Random isotopes in a harmonic body-centred tetragonal lattice: the zero-point energy

Atoms of mass 1 on the infinite body-centred tetragonal lattice (square layers, each site above the centre of a square) have one displacement x each. A site has 4 in-plane bonds and 8 interlayer bonds. A bond costs ½K(x_i − x_j)², with K = 1 (in-plane) and 2 (interlayer). Independently, with probability 1/2, each atom has its mass multiplied by 1/9.
Bound the quantum ground-state energy per atom, e, with ħ = 1.

Bounds and ranges, including those in percent, are rounded outwards (lower ends down, upper ends up). Gaps and other percentages come from the printed bounds.

Let ξ = 1 or 9 be the factor on an atom's inverse mass, so that ξ_k = ⟨ξᵏ⟩ = 5, 41, 365, 3281. With D the force-constant matrix in mass-weighted coordinates, e = ½ tr √D per atom. This is 2.20162 to 2.20167 if every ξ = 1, and 6.60488 to 6.60500 if every ξ = 9. It is jointly concave in the ξ's and, as a trace norm, jointly convex in their square roots. By Jensen's inequality, the uniform crystal with ξ = 5 gives e ≤ 4.9231, and that with ξ = 4 = ⟨√ξ⟩² gives e ≥ 4.4032. The latter is also the energy of two pure domains, up to rounding.

At most μ₀ = 1 mode per atom can have ω > 0. The moments μ_k = tr Dᵏ per atom are sums over closed walks on the atoms. Staying has the weight 20/m, and stepping along a bond −K/m. Using one atom j times brings a factor ξ_j:
μ₁ = 20ξ₁ = 100
μ₂ = 400ξ₂ + 36ξ₁² = 17300
μ₃ = 8000ξ₃ + 2160ξ₁ξ₂ − 192ξ₁³ = 3338800
μ₄ = 160000ξ₄ + 57600ξ₁ξ₃ + 28932ξ₂² − 13032ξ₁²ξ₂ + 2184ξ₁⁴ = 666721892

Now 2e sums ω over the modes, and μ_k sums ω²ᵏ. By Hölder's inequality, e ≤ ½√(μ₀μ₁) ≤ 5.0000 and e ≥ ½√(μ₁³/μ₂) ≥ 3.8014. Polynomials that are nonnegative for ω ≥ 0 and have no odd power beyond ω, summed over the modes, do better:
(ω − 5)²(ω − 14)²(ω² + 38ω + 431) = ω⁶ − 512ω⁴ + 119751ω² − 960260ω + 2111900 ≥ 0, so 1920520e ≤ 2111900μ₀ + 119751μ₁ − 512μ₂ + μ₃, or e ≤ 4.4614.
ω(ω − 8)²(ω − 14)²(149ω³ + 6556ω² + 102356ω + 596288) = 149ω⁸ − 80616ω⁶ + 15792464ω⁴ − 1654553600ω² + 7479836672ω ≥ 0, so 14959673344e ≥ 1654553600μ₁ − 15792464μ₂ + 80616μ₃ − 149μ₄, or e ≥ 4.1488.

Such polynomials with n double roots need the moments up to μ_2n, and the best roots are Gauss nodes. The moments are exact, from an expansion in the fluctuations of ξ with the listed number of terms.
n | μ_2n/μ_(2n−1) | terms | e ≥ | e ≤ | gap/upper bound | seconds from n − 1 to n
2 | 200 | 1722 | 4.1560 | 4.4613 | 6.8% | 0.008
3 | 208 | 25030 | 4.3580 | 4.4240 | 1.5% | 0.1
4 | 213 | 339328 | 4.3947 | 4.4195 | 0.56% | 0.9
The moments haven't caught up with the lower bound from uniform crystals, and 4.4032 ≤ e ≤ 4.4195.

The random mixture lies at most 0.37% above two pure domains. At other probabilities, with n = 3 or the domains for the lower bound:
probability | μ₁ | μ₂ | e ≥ | e ≤ | excess over domains
0.1 | 36 | 3716.64 | 2.6419 (domains) | 2.6592 | at most 0.66%
0.25 | 60 | 8724 | 3.3024 (domains) | 3.3227 | at most 0.62%
0.75 | 140 | 26164 | 5.5040 (domains) | 5.5226 | at most 0.34%
0.9 | 164 | 31620.64 | 6.1645 (domains) | 6.1780 | at most 0.22%